Sharing out the kinetic energy in LiH₈¹⁰⁺ as a centred heptagonal pyramid

Nucleus 1 (charge 1) is at (0,0,0); nuclei 2–8 (charge 1) are at height z = 0, 1 from the z axis, at azimuths 0°, 360/7°, …, 2160/7°; nucleus 9 (charge 3) is at (0,0,1). They are held fixed. An electron in ℝ³, at distances r₁, …, r₉ from them, has H = −½Δ − 1/r₁ − … − 1/r₈ − 3/r₉ in atomic units. How well do fragments of fewer than 9 nuclei bound its ground energy E from below?

Bounds are rounded outwards (lower ones down, upper ones up). Gaps, and the percentages of them closed, come from the printed bounds.

The point group C₇v makes the sites within {2–8} equivalent. The distances are
site | to 1 | to 2–8 | to 9
1 | – | 1 (×7) | 1
2 | 1 | 0.868 (×2), 1.56 (×2), 1.95 (×2) | 1.41
9 | 1 | 1.41 (×7) | –

If H is an average of Hamiltonians with charges on fewer sites, E is at least the average of their ground energies, since H's ground state is a trial state for each of these fragments. If each fragment's weight is shared among its images under C₇v, it's enough to match the total charges 1 on {1}, 7 on {2–8} and 3 on {9}. Single atoms do best with charge 11 each and the weights 1/11, 7/11 and 3/11, which gives E ≥ −60.5. For more sites, a search with linear programs picks weights, and charges in steps of 0.5. Beyond pairs it skips some sets of sites, favouring the most spread out. Pairs are certified in spheroidal coordinates, larger fragments by Birman–Schwinger.

With nearest-neighbour pairs:
−½Δ − 2/r₁ − 6.5/r₉ (sites 1 apart) ≥ −23.14, weight 4/13
−½Δ − 2.5/r₁ − 6.5/r₉ ≥ −23.64, weight 2/13
−½Δ − 6.5/r₂ − 6.5/r₃ (sites 0.868 apart) ≥ −29.28, weight 7/13
The charges add up: (4/13)(2) + (2/13)(2.5) = 1 on {1}; (7/13)(13) = 7 on {2–8}; (4/13)(6.5) + (2/13)(6.5) = 3 on {9}. So E ≥ −(4/13)(23.14) − (2/13)(23.64) − (7/13)(29.28) ≥ −26.53.

With all pairs:
−½Δ − 5.5/r₁ − 5.5/r₉ (sites 1 apart) ≥ −21.15, weight 2/11
−½Δ − 5.5/r₂ − 5.5/r₅ (sites 1.95 apart) ≥ −17.96, weight 5/11
−½Δ − 5.5/r₂ − 5.5/r₉ (sites 1.41 apart) ≥ −19.11, weight 4/11
The charges add up: (2/11)(5.5) = 1 on {1}; (5/11)(11) + (4/11)(5.5) = 7 on {2–8}; (2/11)(5.5) + (4/11)(5.5) = 3 on {9}. So E ≥ −(2/11)(21.15) − (5/11)(17.96) − (4/11)(19.11) ≥ −18.96.

With triples:
−½Δ − 3.5/r₁ − 4/r₂ − 4/r₅ (sites 1, 1, 1.95 apart) ≥ −14.77, weight 34/191
−½Δ − 4/r₁ − 4.5/r₂ − 4.5/r₉ (sites 1, 1, 1.41 apart) ≥ −18.35, weight 18/191
−½Δ − 3.5/r₂ − 3.5/r₅ − 3.5/r₉ (sites 1.95, 1.41, 1.41 apart) ≥ −11.36, weight 128/191
−½Δ − 4/r₂ − 4/r₅ − 4/r₉ ≥ −13.88, weight 11/191
The charges add up: (34/191)(3.5) + (18/191)(4) = 1 on {1}; (34/191)(8) + (18/191)(4.5) + (128/191)(7) + (11/191)(8) = 7 on {2–8}; (18/191)(4.5) + (128/191)(3.5) + (11/191)(4) = 3 on {9}. So E ≥ −(34/191)(14.77) − (18/191)(18.35) − (128/191)(11.36) − (11/191)(13.88) ≥ −12.78.

With quadruples:
−½Δ − 2/r₁ − 2.5/r₂ − 2.5/r₅ − 3/r₉ (sites 1, 1, 1, 1.95, 1.41, 1.41 apart) ≥ −10.80, weight 1/2
−½Δ − 3/r₂ − 3/r₄ − 3/r₆ − 3/r₉ (sites 1.56, 1.95, 1.41, 1.56, 1.41, 1.41 apart) ≥ −11.54, weight 1/2
The charges add up: (1/2)(2) = 1 on {1}; (1/2)(5) + (1/2)(9) = 7 on {2–8}; (1/2)(3) + (1/2)(3) = 3 on {9}. So E ≥ −(1/2)(10.80) − (1/2)(11.54) ≥ −11.17.

All 9 nuclei together, with 16 Sturmian shells each, give −10.880 ≤ E ≤ −10.849 in 3.6 s. Gaps are measured from −10.849.
fragments | site sets tried | lower | gap/(−E) | previous gap closed | added time
atoms | 3 | −60.5 | 458% | – | –
nearest-neighbour pairs | 3 | −26.53 | 145% | 68% | 0.4 s
all pairs | 6 | −18.96 | 75% | 48% | 0.2 s
triples | 8 | −12.78 | 18% | 76% | 24 s
quadruples | 7 | −11.17 | 3.0% | 83% | 18 s
About 10% of the last gap is slack in the fragments' own floors, judging by uncertified energies.

By weight, the chosen pairs are 1.58 apart, against 1.35 over all 36 pairs. Searching again without one pair and its equivalents takes −18.96 to −23.94 for {2,9}, −19.30 for {2,5} and −19.17 for {1,9}. The pair bound lets each fragment choose its own state, with these uncertified moments:
state | ⟨−½Δ⟩ | ⟨1/r⟩ at 1 | ⟨1/r⟩ at 2–8 | ⟨1/r⟩ at 9
{1,9}, charges 5.5, 5.5 | 13.6 | 3.16 | – | 3.16
{2,5}, charges 5.5, 5.5 | 15.1 | – | 3.00 | –
{2,9}, charges 5.5, 5.5 | 14.7 | – | 3.07 | 3.07
all 9 | 3.6 | 1.33 | 0.816 | 2.49
On average they pay 14.7 of kinetic energy for 33.7 of attraction, where the real state pays 3.6 for 14.4.

The nuclei repel by at least 40.98, so the −26.53 from nearest-neighbour pairs, unlike the atoms' bound, puts this geometry above −4.5, the energy of Li²⁺ and 8 distant bare nuclei.